An electron in a disc with a magnetic field and a Robin wall: local-energy bounds

In effective atomic units, H = ½(−i∇ + A)² acts in the 2D continuum region r < 4, with ∂ψ/∂r = −0.25ψ at r = 4. The vector potential A_φ = 0.25r describes a uniform field B = 0.5. States go as e^(imφ). Bound E, the lowest level with m = −2, from both sides. Levels are counted within that sector.

Bounds, including intermediate ones, are rounded outwards (lower ones down, upper ones up). Gaps and shortfalls come from the printed numbers.

Here ½(m/r + A_φ)² = 2/r² − 0.5 + 0.03125r². Since −0.5 + 0.03125r² ≥ −0.5, and the lowest level without it is at least 0.3868, E ≥ −0.1132.

Put r = 4x and write the radial function as r² f(x). On 0 < x < 1,
  Hf = [−x f″ − 5f′ − (16x − 16x³)f]/(32x).
The boundary condition is f′(1) = −3f(1). If f > 0 inside, E lies between the extremes of the local energy e = Hf/f (Barta). For e to stay finite, f needs f′(0) = 0.

For f = a₀ + a₁x + a₂x² that means a₁ = 0 and 3a₀ + 4a₁ + 5a₂ = 0, so f = 5 − 3x². Then e = (−11 + 32x² − 12x⁴)/(40 − 24x²), which is least at x = 0 and greatest at x = 1, so −0.275 ≤ E ≤ 0.5625.

Degree 3 allows:
  f = 4 − 6x² + 3x³,
  f′ = −12x + 9x²,
  f″ = −12 + 18x,
  32x·Hf = 8x − 63x² + 160x³ − 48x⁴ − 96x⁵ + 48x⁶,
  e = (8 − 63x + 160x² − 48x³ − 96x⁴ + 48x⁵)/(128 − 192x² + 96x³).
Expand both polynomials in x^j(1 − x)^(5 − j):
j | numerator | denominator | ratio
0 | 8 | 128 | 0.063
1 | −23 | 640 | −0.036
2 | −12 | 1088 | −0.011
3 | 134 | 800 | 0.168
4 | 76 | 256 | 0.297
5 | 9 | 32 | 0.281
The denominators are positive, so f has no other zero and e is a weighted mean of the ratios. Rows 1 and 4 prove −0.036 ≤ E ≤ 0.297.

Degree 6 does better:
  f = 11 − 20x² − 4x³ + 36x⁴ − 28x⁵ + 7x⁶,
  f′ = −40x − 12x² + 144x³ − 140x⁴ + 42x⁵,
  f″ = −40 − 24x + 432x² − 560x³ + 210x⁴,
  32x·Hf = 64x + 84x² − 656x³ + 1324x⁴ − 1316x⁵ + 384x⁶ + 464x⁷ − 448x⁸ + 112x⁹,
  e = (16 + 21x − 164x² + 331x³ − 329x⁴ + 96x⁵ + 116x⁶ − 112x⁷ + 28x⁸)/(88 − 160x² − 32x³ + 288x⁴ − 224x⁵ + 56x⁶).
Expand both polynomials in x^j(1 − x)^(8 − j):
j | numerator | denominator | ratio
0 | 16 | 88 | 0.1818
1 | 149 | 704 | 0.2116
2 | 431 | 2304 | 0.1871
3 | 684 | 3936 | 0.1738
4 | 721 | 3888 | 0.1854
5 | 441 | 2336 | 0.1888
6 | 169 | 856 | 0.1974
7 | 38 | 176 | 0.2159
8 | 3 | 16 | 0.1875
Rows 3 and 7, rounded outwards, prove 0.1737 ≤ E ≤ 0.2160. Subdivision sharpens that to 0.1818 ≤ E ≤ 0.2009, with e least at x = 0.

The next level in the sector is Δ ≈ 0.987 higher. Polynomials fitted to flatten e about a numerical solution's energy, checked exactly, give:
degree | lower | upper | gap/Δ | seconds
4 | 0.12 | 0.27 | 0.15 | 0.007
6 | 0.1909 | 0.1969 | 0.0061 | 0.01
8 | 0.19384 | 0.19397 | 1.3e-4 | 0.01
10 | 0.1939048 | 0.1939082 | 3.4e-6 | 0.02
13 | 0.193906483 | 0.193906523 | 4.1e-8 | 0.03

At E ≈ 0.1939 the eigenfunction's series begins 1 − 1.85x² + 1.78x⁴, and f/11 begins 1 − 1.82x² − 0.364x³ + 3.27x⁴ − 2.55x⁵. The printed f of degree 6 has ⟨r⟩ ≈ 3.005, against 2.999 for the eigenfunction (both uncertified). Its bounds are 0.019 Δ apart, while its mean energy is only 2.1e-5 Δ above E (from unrounded values). The comparison bound falls short of the best upper bound by 0.31 Δ (potential's minimum).

The sector's lowest level of H + gr² is concave in g, with slope ⟨r²⟩. Local-energy bounds put it above 0.203325 at g = 0.001, above 0.184460 at g = −0.001 and below 0.193907 at g = 0. The two chords give 9.418 ≤ ⟨r²⟩ ≤ 9.447.